Ground-state bootstrap of two coupled Kerr oscillators with one-photon driving

Bosonic modes a and b have, with no cut-off on the number of quanta,
  H = a†²a² − a†a − 0.25(a† + a) + b†²b² − b†b − 0.25(b† + b) + (a†b† + ab) + 0.5(a†b + b†a).
Bound its lowest eigenvalue E₀ on both sides.

Bounds, including derived ones, are rounded outwards (lower ones down, upper ones up). Widths and growth factors come from the printed numbers, and keep two significant digits.

Means are taken in a ground state, averaged over (a, b) → (b, a) and complex conjugation, so they are real. The equations of motion are
  [a, H] = 2a†a² − a + b† + 0.5b − 0.25
  [b, H] = 2b†b² + a† + 0.5a − b − 0.25
Stationarity, ⟨[O, H]⟩ = 0, gives
  O = a: 2⟨a†a²⟩ − ⟨a⟩ + 1.5⟨b⟩ − 0.25 = 0
  O = a²: 4⟨a†a³⟩ + ⟨ab⟩ + 2⟨b†a⟩ − 0.5⟨a⟩ = 0
  O = ab: 2⟨a†a²b⟩ + 2⟨b†ab²⟩ + 0.5⟨a²⟩ + ⟨a†a⟩ − 2⟨ab⟩ + 0.5⟨b²⟩ + ⟨b†b⟩ − 0.25⟨a⟩ − 0.25⟨b⟩ + 1 = 0
  O = b: 2⟨b†b²⟩ + 1.5⟨a⟩ − ⟨b⟩ − 0.25 = 0
No operator lowers the ground energy, so ⟨O†[H, O]⟩ ≥ 0:
  O = a: −2⟨a†²a²⟩ + ⟨a†a⟩ − ⟨ab⟩ − 0.5⟨b†a⟩ + 0.25⟨a⟩ ≥ 0
  O = a†: 2⟨a†²a²⟩ + 3⟨a†a⟩ + ⟨ab⟩ + 0.5⟨b†a⟩ − 0.25⟨a⟩ − 1 ≥ 0
  O = a†a: −⟨ab⟩ − 0.5⟨b†a⟩ + 0.25⟨a⟩ ≥ 0
  O = a†b: 2⟨a†²b†a²b⟩ − 2⟨a†b†²ab²⟩ − ⟨a†a²b⟩ − 0.5⟨a†b†a²⟩ + 4⟨a†b†ab⟩ + ⟨b†ab²⟩ + 0.5⟨b†²ab⟩ − 2⟨b†²b²⟩ + 0.25⟨a†ab⟩ − 0.25⟨b†ab⟩ − 2⟨ab⟩ − 0.5⟨b†a⟩ + 0.25⟨b⟩ ≥ 0

By themselves, squares O†O with O above degree 2 add nothing, since their leading terms can't cancel. They count in the rows that impose both ⟨O†O⟩ ≥ 0 and ⟨O†[H, O]⟩ ≥ 0. The table has the least and greatest ⟨H⟩ that the constraints allow, for all O up to a degree, from exactly checked semidefinite duals. The width between them is relative to 1.21, the best upper bound's gain over the best coherent state, whose energy is about −3.141.

constraints | free moments | lower | upper | width | seconds
squares only | 21 | −4.452 | none | — | 0.04
both, degree 2 | 29 | −4.450 | −1.70 | 2.3 | 0.1
both, degree 3 | 66 | −4.400 | −3.73 | 0.55 | 0.6
both, degree 4 | 123 | −4.353863 | −4.292 | 0.051 | 5
both, degree 5 | 204 | −4.35383774 | −4.35383773 | 8.3×10⁻⁹ | 60

A trial state with 30 oscillator states a mode gives E₀ ≤ −4.35383773. With constraints left out at degree 4, each bound's distance from the opposite end of the best interval, [−4.35383774, −4.35383773], grows by the factor in brackets:

restriction | lower | upper
O above degree 2 only annihilates | −4.420 (×2600) | −3.16 (×19)
O above degree 2 has at most one creation operator | −4.372 (×720) | −4.11 (×3.9)
no O above degree 2 mixes modes | −4.386 (×1300) | −2.72 (×26)
⟨O†[H, O]⟩ ≥ 0 only to degree 3, stationarity kept | −4.353880 (×1.7) | −4.290 (×1.0)
⟨O†O⟩ only to degree 3 | −4.371 (×680) | −4.20 (×2.5)

With ⟨H⟩ at most the trial state's energy, the constraints bound other means, beside uncertified values.

mean of | certified at degree 4 | an optimum with squares only
a†a | [1.50269, 1.50277] | 1.55
a†²a² | [1.35938, 1.35956] | 1.39
a† + a | [0.07374, 0.07377] | 0.074
a†² + a² | [1.67993, 1.68011] | 1.74
a†b + b†a | [−2.10641, −2.10617] | −2.25
a†b† + ab | [−2.97741, −2.97720] | −2.97
a†b†ab | [2.51781, 2.51803] | 2.58

The best coherent state, rounded to a = −1.1 and b = 1.1, gives E₀ ≤ −3.121. On the Fock states |1, 1⟩, |1, 3⟩, |2, 2⟩, |3, 1⟩, |3, 3⟩,
  H = [−2, 0, 2, 0, 0; 0, 2, 0.5√6, 0, 0; 2, 0.5√6, 0, 0.5√6, 3; 0, 0, 0.5√6, 2, 0; 0, 0, 3, 0, 6],
and the vector (1, 0.19, −0.87, 0.19, 0.27) gives E₀ ≤ −3.74. The ratio ⟨a†²a²⟩/⟨a†a⟩² is in [0.6019, 0.6021], so the number distribution is narrower than Poisson's. The covariance of a†a and b†b is positive, in [0.25949, 0.25996].